Exactly solvable pieces for the SU(3) Heisenberg model on a 1/4-depleted face-centred cubic lattice, J = (1, 1, 1, 3/4)

SU(3) spins, each with three colours, sit on an infinite face-centred cubic lattice with 1/4 of its sites removed. Its 3D cell has three sites (A, B1, B2), and B1(1,0,0) is B1 shifted by (1,0,0) cells. Each cell's 13 bonds form four symmetry classes:
class 1, J₁ = 1: A–B1, A–B1(1,0,0), A–B1(0,0,1), A–B1(1,0,1), A–B2, A–B2(1,0,0), A–B2(0,−1,0), A–B2(1,−1,0) (making a connected net)
class 2, J₂ = 1: B1–B1(1,0,0), B2–B2(1,0,0) (making chains)
class 3, J₃ = 1: A–A(1,0,0) (making chains)
class 4, J₄ = 3/4: B1–B2, B1–B2(0,−1,−1) (making chains)
H = Σ J Pᵢⱼ counts each bond once, and Pᵢⱼ swaps two sites' colours. Bound the ground-state energy per site, e.

Decimal bounds are rounded outwards (lower ones down, upper ones up). Gaps and percentages come from the printed numbers.

Let pₖ be the mean of ⟨P⟩ over class k. The classes have 8/3, 2/3, 1/3 and 2/3 bonds per site, so e = (8/3)p₁ + (2/3)p₂ + (1/3)p₃ + (1/2)p₄. An operator inequality on a small piece, averaged over its symmetry copies, constrains p₁, p₂, p₃ and p₄ in any state. Minimizing e under such constraints gives a lower bound. A piece's sites are numbered as listed. The sum C of all swaps within a set equals Σ (column − row) over the boxes of its Young diagram, which has at most three rows, and subsets' diagrams combine by the Littlewood–Richardson rule. Diagrams are given by row lengths, in the order of the C terms.

Single bonds allow −1 ≤ p₁, p₂, p₃, p₄ ≤ 1, so e ≥ −25/6, with the optimum p = (−1, −1, −1, −1).

Stars.
(a) On the six-arm star {B1, A, A(−1,0,0), A(0,0,−1), B1(1,0,0), B1(−1,0,0), A(−1,0,−1)}, P₁₂+P₁₃+P₁₄+P₁₅+P₁₆+P₁₇ = C(1…7) − C(2…7) has minimum −2, at [3,3,1] [3,3] (C = 1, 3), [4,2,1] [4,2] (C = 3, 5) and [5,1,1] [5,1] (C = 7, 9), and next −1. Its bonds 1–2, 1–3, 1–4, 1–7 (class 1) and 1–5, 1–6 (class 2) give 4p₁ + 2p₂ ≥ −2, which the last optimum's −6 violates.
(b) On the eight-arm star {B1, A, B2, A(−1,0,0), A(0,0,−1), B1(1,0,0), B1(−1,0,0), A(−1,0,−1), B2(0,−1,−1)}, P₁₂+P₁₃+P₁₄+P₁₅+P₁₆+P₁₇+P₁₈+P₁₉ = C(1…9) − C(2…9) has minimum −2, at [4,4,1] [4,4] (C = 6, 8), [5,3,1] [5,3] (C = 8, 10), [6,2,1] [6,2] (C = 12, 14) and others, and next −1. Its bonds 1–2, 1–4, 1–5, 1–8 (class 1), 1–6, 1–7 (class 2) and 1–3, 1–9 (class 4) give 4p₁ + 2p₂ + 2p₄ ≥ −2, which the last optimum's −8 violates.
(c) On the ten-arm star {A, B1, B2, A(1,0,0), A(−1,0,0), B1(1,0,0), B1(0,0,1), B2(1,0,0), B2(0,−1,0), B1(1,0,1), B2(1,−1,0)}, P₁₂+P₁₃+P₁₄+P₁₅+P₁₆+P₁₇+P₁₈+P₁₉+P₁,₁₀+P₁,₁₁ = C(1…11) − C(2…11) has minimum −2, at [5,5,1] [5,5] (C = 13, 15), [6,4,1] [6,4] (C = 15, 17), [7,3,1] [7,3] (C = 19, 21) and others, and next −1. Its bonds 1–2, 1–3, 1–6, 1–7, 1–8, 1–9, 1–10, 1–11 (class 1) and 1–4, 1–5 (class 3) give 8p₁ + 2p₃ ≥ −2, which the last optimum's −10 violates.
By (a), (b) and (c), e = (1/12)(4p₁ + 2p₂) + (1/4)(4p₁ + 2p₂ + 2p₄) + (1/6)(8p₁ + 2p₃) ≥ −1/6 − 1/2 − 1/3 = −1, now at p = (−1/4, −1/2, 0, 0).

Simplices.
(d) On the tetrahedron {A, B1, B2, A(−1,0,0)}, P₁₂+P₁₃+P₁₄+P₂₃+P₂₄+P₃₄ = C(1…4) has minimum −2, at [2,1,1], and next 0, at [2,2]. Its bonds 1–2, 1–3, 2–4, 3–4 (class 1), 1–4 (class 3) and 2–3 (class 4) give 4p₁ + p₃ + p₄ ≥ −2, which the last optimum's −1 satisfies.
They gain nothing, as p = (−1/4, −1/2, 0, 0) still satisfies all 4 inequalities kept for these pieces. The others aren't listed here.

Complete multipartite pieces.
(e) On the square {B1, B2(1,0,0), B2, B1(1,0,0)} (opposite corners first), P₁₃+P₁₄+P₂₃+P₂₄ = C(1…4) − C(3,4) − C(1,2) has minimum −2, at [2,1,1] [2] [1,1] (C = −2, 1, −1) and [2,2] [2] [2] (C = 0, 1, 1), up to swapping like groups of sites, and next 0, for example at [2,1,1] [1,1] [1,1] (C = −2, −1, −1). Its bonds 1–4, 2–3 (class 2) and 1–3, 2–4 (class 4) give 2p₂ + 2p₄ ≥ −2, which the last optimum's −1 satisfies.
They gain nothing, as p = (−1/4, −1/2, 0, 0) still satisfies all 8 inequalities kept for these pieces. The others aren't listed here.

Pieces with weighted inner bonds gain nothing, as p = (−1/4, −1/2, 0, 0) still satisfies all 157 inequalities kept for these pieces, which aren't listed here.

Trial states give upper bounds.
A group of n sites, antisymmetrized in n colours, has P = −1 inside. Between groups of n and m sites with s colours in common, ⟨P⟩ = s/(nm).
Colour {A, B2} with 1,2, {B1} with 3, {A(0,0,1), B1(0,0,1)} with 1,2 and {B2(0,0,1)} with 3, and repeat by (1,1,0), (1,0,1) and (0,1,1). Then p₁ = (2 × (−1) + 8 × 0 + 6 × 1/2)/16 = 1/16, p₂ = 0, p₃ = 1/2 and p₄ = 0, so e ≤ 1/3 < 0.3334.
Colour {A, B1, B1(1,0,0)} with 1,2,3 and {B2, A(−1,0,0), B2(−1,0,0)} with 1,2,3, and repeat by (2,0,0), (0,1,0) and (0,0,1). Then p₁ = (4 × (−1) + 12 × 1/3)/16 = 0, p₂ = (2 × (−1) + 2 × 1/3)/4 = −1/3, p₃ = 1/3 and p₄ = 1/3, so e ≤ 1/18 < 0.0556.
Random colours have e = 25/18, and the second state gains 4/3 on that.

Each row keeps the pieces above it, except in the last column. Gaps run from the exact fractions above to the 1/18 of the second state, relative to that gain.
pieces added | inequalities kept for these pieces (the strongest for each left side) | e ≥ | gap | e ≥ from these and single bonds
single bonds | 8 | −4.1667 | 317% | −4.1667
stars | 24 | −1.0000 | 79% | −1.0000
simplices | 4 | −1.0000 | 79% | −2.5000
complete multipartite pieces | 8 | −1.0000 | 79% | −1.6667
pieces with weighted inner bonds | 157 | −1.0000 | 79% | −1.5667
The last column also rests on:
  8p₁ + p₃ ≥ −3, from equal weights on the complete multipartite graph of 1 + 1 + 4 sites {A, A(1,0,0), B1(1,0,0), B2(1,0,0), B1(1,0,1), B2(1,−1,0)}
  16p₁ + 4p₃ + 2p₄ ≥ −6, from weights 4 (1–2), 2 (1–3, 1–4, 1–5, 1–6, 2–3, 2–4, 2–5, 2–6) and 1 (3–4, 5–6) on the 6-site piece {A, A(1,0,0), B1(1,0,0), B2(1,0,0), B1(1,0,1), B2(1,−1,0)}
  8p₁ + 2p₂ ≥ −4, from weights 1 (1–2, 1–3, 1–4, 1–5, 1–6, 1–7, 2–3, 2–4, 5–6, 5–7) on the 7-site piece {B1, B1(1,0,0), A, A(0,0,−1), B1(−1,0,0), A(−1,0,0), A(−1,0,−1)}
  16p₁ + 2p₃ + 6p₄ ≥ −6, from weights 3 (1–2, 1–3, 1–4, 1–5, 1–6, 1–7) and 1 (2–3, 2–4, 3–4, 5–6, 5–7, 6–7) on the 7-site piece {B1, A, B2, A(−1,0,0), A(0,0,−1), A(−1,0,−1), B2(0,−1,−1)}
  for simplices, e = (2/3)p₁ + (2/3)p₂ + (1/6)(−p₃) + (1/2)(4p₁ + p₃ + p₄) ≥ −2/3 − 2/3 − 1/6 − 1 = −5/2
  for complete multipartite pieces, e = (1/6)p₂ + (1/4)(2p₂ + 2p₄) + (1/3)(8p₁ + p₃) ≥ −1/6 − 1/2 − 1 = −5/3
  for pieces with weighted inner bonds, e = (7/15)p₂ + (1/20)(16p₁ + 4p₃ + 2p₄) + (1/10)(8p₁ + 2p₂) + (1/15)(16p₁ + 2p₃ + 6p₄) ≥ −7/15 − 3/10 − 2/5 − 2/5 = −47/30
Of the inequalities kept in all rows together, 184 aren't printed above, as no bound in the table needs them.

So −1.0000 ≤ e ≤ 0.0556. The second state leaves slack 4/3 in (a), 2 in (b) and 8/3 in (c). Multiplied by 1/12, 1/4 and 1/6, that is 11%, 47% and 42% of the gap of 19/18. With e ≤ 1/18, single bonds and the lettered inequalities force −0.500 ≤ p₁ ≤ 0.396.

Varying J₃ alone also uses:
  8p₁ ≥ −2, from equal weights on the eight-arm star {A, B1, B2, B1(1,0,0), B1(0,0,1), B2(1,0,0), B2(0,−1,0), B1(1,0,1), B2(1,−1,0)}
The bound is then a broken line:
J₃ | optimal p | e ≥
0 to 1 | (−1/4, −1/2, 0, 0) | −1
1 to 2 | (0, −1, −1, 0) | −2/3 − (1/3)J₃